Casimir bounds for spins 1/2 on a polyhedron of 16 triangles and 4 pentagons

All 16 sites have spin s = 1/2. H = Σ J Sᵢ·Sⱼ over 34 bonds:
J = 4 on 3–5, 3–12, 5–6, 6–9, 8–9, 8–14, 12–16, 14–16
J = 3 on 1–2, 3–13, 4–6, 4–12, 5–7, 7–8, 9–15, 10–11, 13–14, 15–16
J = 1 on 1–8, 1–14, 2–3, 2–5, 3–4, 4–5, 6–7, 6–10, 7–9, 8–15, 9–10, 11–12, 11–16, 12–13, 13–16, 14–15
Bound E₀, the lowest of its 65,536 energies, by splitting H into solvable pieces.

Bounds are rounded outwards (lower ones down, upper ones up). Gaps, the slack and its shares come from the printed numbers.

If H is a sum of pieces, E₀ is at least the sum of their lowest eigenvalues. S(A) sums the spins on the sites A, so S(A)² = Σ s(s+1) + 2Σ Sᵢ·Sⱼ. Two such spins of sizes a and b, coupled to c (written a ⊗ b → c), have S(A)·S(B) = [c(c+1) − a(a+1) − b(b+1)]/2. Images are under the 8 symmetries generated by (3 5)(6 12)(7 13)(8 14)(9 16)(10 11) and (1 11 2 10)(3 6 8 16)(4 7 15 13)(5 9 14 12).

Minimizing each bond, E₀ ≥ −10×3×(1/2)×(1/2 + 1) − 16×(1/2)×(1/2 + 1) − 8×4×(1/2)×(1/2 + 1) = −58.5. That would need S₃·S(2,4,5,12,13) = −5×0.75 = −3.75, below its minimum −1.75.

A star is a site with some of its neighbours. A linear program shares the couplings among stars:
  S₃·S(2,4,5,12,13) ≥ −(1/2)×(5/2 + 1) = −1.75 [8 images]
  S₃·S(5,12,13) ≥ −(1/2)×(3/2 + 1) = −1.25 [8 images]
  S₄·S(6,12) ≥ −(1/2)×(1 + 1) = −1; likewise S₇·S(5,8), S₁₃·S(3,14) and S₁₅·S(9,16)
  3 S₁·S₂ ≥ −3×(1/2)×(1/2 + 1) = −2.25; likewise S₁₀·S₁₁
Pairs in several pieces get their full J: 4×1 = 4 on 3–5, 3–12; 3×1 = 3 on 3–13 (and pairs equivalent by symmetry). So E₀ ≥ −8×1.75 − 8×1.25 − 4×1 − 2×2.25 = −32.5. No weights do better: ⟨Sᵢ·Sⱼ⟩ = −0.75 on 1–2; −0.25 on 1–8, 3–4, 3–12; −0.5 on 3–5, 3–13 (and images) obeys all such inequalities at this energy. But it makes S(1,8,14)² = 2.25 + 2×(−2×0.25 − 0.5) = 0.25, below its minimum 0.75.

Adding triangles:
  S₃·S(5,12,13) ≥ −(1/2)×(3/2 + 1) = −1.25 [8 images]
  0.5 S(1,8,14)² ≥ 0.5×(1/2)×(3/2) = 0.375; likewise S(2,3,5)², S(6,9,10)² and S(11,12,16)²
  0.5 S₃·S(5,13) ≥ −0.5×(1/2)×(1 + 1) = −0.5 [8 images]
  0.5 S(3,4,12)² ≥ 0.5×(1/2)×(3/2) = 0.375 [8 images]
  0.5 S₄·S(6,12) ≥ −0.5×(1/2)×(1 + 1) = −0.5; likewise S₇·S(5,8), S₁₃·S(3,14) and S₁₅·S(9,16)
  3 S₁·S₂ ≥ −3×(1/2)×(1/2 + 1) = −2.25; likewise S₁₀·S₁₁
Pairs in several pieces get their full J: 3×1 + 2×0.5 = 4 on 3–5; 4×1 = 4 on 3–12; 2×1 + 2×0.5 = 3 on 3–13 (and pairs equivalent by symmetry). Subtract the squares' s(s+1) terms, 18×0.75 = 13.5. So E₀ ≥ −8×1.25 + 4×0.375 − 8×0.5 + 8×0.375 − 4×0.5 − 2×2.25 − 13.5 = −29.5. Bicliques such as S(1,15)·S(8,14) gain nothing.

Any state's mean energy bounds E₀ from above. A collinear state with 2, 5, 6, 8, 10, 12, 13, 15 down frustrates 1–14, 2–5, 3–4, 5–6, 6–10, 7–9, 8–15, 11–16, 12–13, 14–16 and gives −6×1 − 10×0.75 − 8×0.25 + 8×0.25 + 2×1 = −11.5. In a coupled state Sᵢ acts as gᵢS(A) (projection theorem), with g = 1 at first. Joining A to B adds the energy K times the product S(A)·S(B), where K = Σ J gᵢgⱼ over the bonds between them:
  Align S(3,7) to 1: g = 1/2.
  Align S(4,16) to 1: g = 1/2.
  Align S(6,15) to 1: g = 1/2.
  Align S(8,13) to 1: g = 1/2.
  S(4,16) with S₁₂, 1 ⊗ 1/2 → 1/2: product (0.75 − 2 − 0.75)/2 = −1, K = 3×(1/2) + 4×(1/2) = 3.5, energy −3.5; g scales by (2 − 1)/0.75 = 4/3 and −1/3.
  S(4,12,16) with S₉, 1/2 ⊗ 1/2 → 1: product (2 − 0.75 − 0.75)/2 = 0.25, K = 0, energy 0; g scales by 1/2 and 1/2.
  S(3,7) with S₅, 1 ⊗ 1/2 → 1/2: product (0.75 − 2 − 0.75)/2 = −1, K = 4×(1/2) + 3×(1/2) = 3.5, energy −3.5; g scales by (2 − 1)/0.75 = 4/3 and −1/3.
  S(4,9,12,16) with S(6,15), 1 ⊗ 1 → 0: product (0 − 2 − 2)/2 = −2, K = 2×3×(1/3)×(1/2) + 4×(1/2)×(1/2) + 3×(1/2)×(1/2) = 2.75, energy −5.5.
  S(3,5,7) with S₁₄, 1/2 ⊗ 1/2 → 1: product (2 − 0.75 − 0.75)/2 = 0.25, K = 0, energy 0; g scales by 1/2 and 1/2.
  S(3,5,7,14) with S(8,13), 1 ⊗ 1 → 0: product (0 − 2 − 2)/2 = −2, K = 2×3×(1/3)×(1/2) + 4×(1/2)×(1/2) + 3×(1/2)×(1/2) = 2.75, energy −5.5.
  S₁ with S₂, 1/2 ⊗ 1/2 → 0: product (0 − 0.75 − 0.75)/2 = −0.75, K = 3, energy −2.25.
  S₁₀ with S₁₁, 1/2 ⊗ 1/2 → 0: product (0 − 0.75 − 0.75)/2 = −0.75, K = 3, energy −2.25.
So E₀ ≤ −2×3.5 − 2×5.5 − 2×2.25 = −22.5, with S = 0.

method | certified E₀ | relative gap to −24.209
34 bonds | ≥ −58.500 | 142%
+ 268 stars | ≥ −32.500 | 34%
+ 16 triangles | ≥ −29.500 | 22%
+ 16 bicliques | ≥ −29.500 | 22%
+ mixtures of S(A)², S(B)², S(A)·S(B) on pairs, ≤ 6 connected sites, stars or bicliques (0.3 s) | ≥ −26.787 | 11%
SDP, ⟨O†O⟩ ≥ 0 for O linear in the spins (21 moments, <0.1 s) | ≥ −38.382 | 59%
SDP, O quadratic (757 moments, 1 s) | ≥ −24.651 | 1.8%
collinear | ≤ −11.500 | 52%
coupled | ≤ −22.500 | 7.1%
matrix-product state (70 multiplets kept, S = 0, 2 s) | ≤ −24.209 | 0

Uncertified ⟨Sᵢ·Sⱼ⟩, averaged over images, in the matrix-product state (coupled state in brackets): −0.744 (−0.750) on 1–2, −0.021 (0.000) on 1–8, 0.021 (0.000) on 3–4, −0.457 (−0.500) on 3–5, −0.137 (0.000) on 3–12, −0.427 (−0.417) on 3–13. The last split's slack, −24.209 + 29.5 = 5.291, divides among its pieces by how far their means in that state (from unrounded correlations) exceed their minima:
piece | mean | minimum | share with images
S₃·S(5,12,13) | −1.02 | −1.25 | 35%
0.5 S(3,4,12)² | 0.583 | 0.375 | 31%
0.5 S(1,8,14)² | 0.627 | 0.375 | 19%
0.5 S₃·S(5,13) | −0.442 | −0.5 | 9%
0.5 S₄·S(6,12) | −0.427 | −0.5 | 6%
3 S₁·S₂ | −2.233 | −2.25 | 1%
Rounding makes the shares total 101%.